Seven quantum particles joined as a network of 10 bonds: bounds from springs

Seven distinguishable particles of mass 1 move in the three-dimensional continuum at zero total momentum. They are bonded along 12, 13, 14, 15, 16, 23, 34, 36, 45, 47, and H = Σpᵢ²/2mᵢ + Σ_bonds v(r), with ħ = 1. Bound the ground-state energy E for v = −1/r and v = r.

Bounds are rounded outwards (lower ones down, upper ones up), and the constants in their formulas in the safe direction. Percentages come from the printed numbers.

If the kinetic energy is at least Σap², with each p conjugate to its bond, then E is at least the sum of the lowest levels e(a) of ap² + v. The naive split divides each particle's 1/2m equally among its bonds. Any springs kr²/2 on the bonds give a split that wastes nothing: if their ground state has ⟨r²⟩ = (3/2)D on a bond, then a = kD²/2 and p = Σₗ⟨rₗ·r⟩pₗ/⟨r²⟩ (optimized Hall–Post). In the tables D, a and e are rounded down in turn, and sums count each bond of a row. For k = 1 the normal modes' z = ω² solve (z − 2)(z⁵ − 18z⁴ + 119z³ − 350z² + 438z − 182) = 0, and are 0.825, 1.69, 2, 3.91, 5.49, 6.08, so Σω = ΣD ≈ 10.41.
bonds | naive a | D | a
12, 16 | 1/10 + 1/4 = 7/20 | 1.04627 | 0.54734
13 | 1/10 + 1/8 = 9/40 | 0.86792 | 0.37664
14 | 1/10 + 1/8 = 9/40 | 0.91082 | 0.41479
15 | 1/10 + 1/4 = 7/20 | 1.05640 | 0.55799
23, 36 | 1/4 + 1/8 = 3/8 | 1.06447 | 0.56654
34 | 1/8 + 1/8 = 1/4 | 0.97588 | 0.47617
45 | 1/8 + 1/4 = 3/8 | 1.07380 | 0.57652
47 | 1/8 + 1/2 = 5/8 | 1.30314 | 0.84908

For v = −1/r, scaling gives e(a) = −0.25/a. The best springs obey k ∝ 1/D^(3/2), solved by iteration (0.06 s) and rounded.
bond | naive e | e at k = 1 | tuned k | D | a | e
12 (×2) | −0.7143 | −0.4568 | 0.66 | 1.2653 | 0.5283 | −0.4733
13 | −1.1112 | −0.6638 | 1 | 0.9602 | 0.4609 | −0.5425
14 | −1.1112 | −0.6028 | 0.89 | 1.0365 | 0.4780 | −0.5231
15 | −0.7143 | −0.4481 | 0.63 | 1.3033 | 0.5350 | −0.4673
23 (×2) | −0.6667 | −0.4413 | 0.64 | 1.2923 | 0.5344 | −0.4679
34 | −1.0000 | −0.5251 | 0.8 | 1.1112 | 0.4939 | −0.5062
45 | −0.6667 | −0.4337 | 0.6 | 1.3515 | 0.5479 | −0.4563
47 | −0.4000 | −0.2945 | 0.22 | 2.6446 | 0.7693 | −0.3250
Summing over bonds gives E ≥ −7.7654 (naive), −4.7642 (k = 1) and −4.7028 (tuned k). Parabolas α + 0.112 kr²/2 that touch v lie above it, so envelope theory gives Σα + (3/2)Σω ≤ −6.2611 + 12.4652 × √0.112, and E ≤ −2.0894. A Gaussian with variances sD has ⟨H⟩ ≤ 3.1163/s − 7.0529/√s, so E ≤ −3.9905 at s = 0.781. Write it as exp(−ρ²/4s). Any function of this hyperradius ρ sees at most −0.69252∇² − 28.655/ρ in 18 dimensions, the operator that reproduces those terms, so E ≤ −4.1027.
Thus −4.7028 ≤ E ≤ −4.1027. Relative to the best upper bound, the three splits fall short by 89%, 16% and 15%, and the envelope misses by 49%. Tuning the springs closes 9% of the gap left at k = 1.

For v = r, scaling gives e(a) ≥ 2.3381 a^(1/3). The best springs obey k ∝ 1/√D, solved by iteration (0.07 s) and rounded.
bond | naive e | e at k = 1 | tuned k | D | a | e
12 (×2) | 1.647 | 1.91256 | 0.9 | 1.09836 | 0.54287 | 1.90734
13 | 1.422 | 1.68851 | 1 | 0.89243 | 0.39821 | 1.72015
14 | 1.422 | 1.74370 | 0.97 | 0.94066 | 0.42914 | 1.76358
15 | 1.647 | 1.92488 | 0.9 | 1.10882 | 0.55326 | 1.91943
23 (×2) | 1.686 | 1.93466 | 0.89 | 1.11966 | 0.55786 | 1.92473
34 | 1.472 | 1.82578 | 0.94 | 1.00934 | 0.47882 | 1.82916
45 | 1.686 | 1.94596 | 0.89 | 1.13192 | 0.57015 | 1.93876
47 | 1.999 | 2.21400 | 0.78 | 1.46550 | 0.83759 | 2.20397
Summing over bonds gives E ≥ 16.314 (naive), 19.03727 (k = 1) and 19.03919 (tuned k). Parabolas α + 0.824 kr²/2 that touch v lie above it, so envelope theory gives Σα + (3/2)Σω ≤ 6.724 + 14.809 × √0.824, and E ≤ 20.167. A Gaussian with variances sD has ⟨H⟩ ≤ 3.7021/s + 16.691 √s, so E ≤ 19.095 at s = 0.582. Functions of its hyperradius see at most −0.82269∇² + 3.9891 ρ in 18 dimensions, so E ≤ 19.083.
Thus 19.03919 ≤ E ≤ 19.083. Relative to the best upper bound, the three splits fall short by 15%, 0.24% and 0.23%, and the envelope misses by 5.7%. Tuning the springs closes 4% of the gap left at k = 1.